Ground state of 8 particles with the Coulomb repulsion 1/r on an oblate spheroid

8 identical classical particles lie on the spheroid ρ² + (z/0.25)² = 1 (ρ is the distance from the z axis). Each of the 28 pairs adds v = 1/r, with r the straight-line distance. Enclose the lowest energy E₀ over all configurations.

Bounds are rounded outwards (lower ones down, upper ones up). Gaps come from the printed bounds.

The tangent in r² at r = 1.51 gives v ≥ 0.99337 − 0.14523r² (rounded outwards). All points lie in a ball of squared radius 1, so Σ_pairs r² ≤ 64, and E₀ ≥ 18.51. A regular 8-gon at ρ = 1 has the distances 0.765, 1.414, 1.848, 2. Unrounded, they give v = 1.306563, 0.7071068, 0.5411961, 0.5000000, so E₀ ≤ 22.43893.

The best of 600 numerical descents (point group D8h), with its particles grouped by place on the meridian, and with distances and energies from the unrounded positions:
particles | ρ | z | azimuths φ (°) | nearest r | Σv within
8 | 1 | 0 | 0 45 90 135 180 225 270 315 | 0.765 | 22.43893
The total, verified and rounded up, gives E₀ ≤ 22.43893.

Let K(x, x′) = Σ_m K_m(s, s′) cos m(φ − φ′), s being the place on the meridian. If each K_m is a positive semidefinite form in a few functions of s, then Σ_ij K, with i = j included, is a sum of squares. Subtracting it and sharing the one-body terms among the pairs gives E₀ ≥ 28 min [v − 2K(x, x′) + W(x) + W(x′)] with W = −K(x, x)/7. With functions adapted to the trial configuration above, a semidefinite program picks K at sampled positions, and the minimum is then bounded rigorously on small cells that cover all positions. Its dual, the relaxed optimum, is a pair distribution that no configuration need have. The table gives its (uncertified) particle count and mean z. Gaps are relative to 8a|v′(a)| = 10.5, with a = 0.765 the median nearest distance.
functions for m = 0, 1, … | relaxed optimum | lower bound | gap | seconds
2 1 1 | 8 at ≈0 | 20.57 | 18% | 6.5
4 1 1 1 1 | 8 at ≈0 | 22.143 | 2.8% | 6.7
5 3 3 1 1 1 | 8 at ≈0 | 22.3698 | 0.66% | 6.8
7 5 4 3 3 1 1 1 1 | 8 at ≈0 | 22.43810 | 0.0079% | 7.1

A harmonic costs nothing on a thin ring where its own sum vanishes. On the trial's largest row, the unrounded angles give Σ_ij cos m(φ − φ′) = 0, 0, 0, 0, 0, 0, 0, 64 for m = 1 to 8. Most of the best kernel's gap of 0.00083 is lost in passing from sampled positions to whole cells.

In all, 22.43810 ≤ E₀ ≤ 22.43893, a gap of 0.0079% against the tangent's 37%.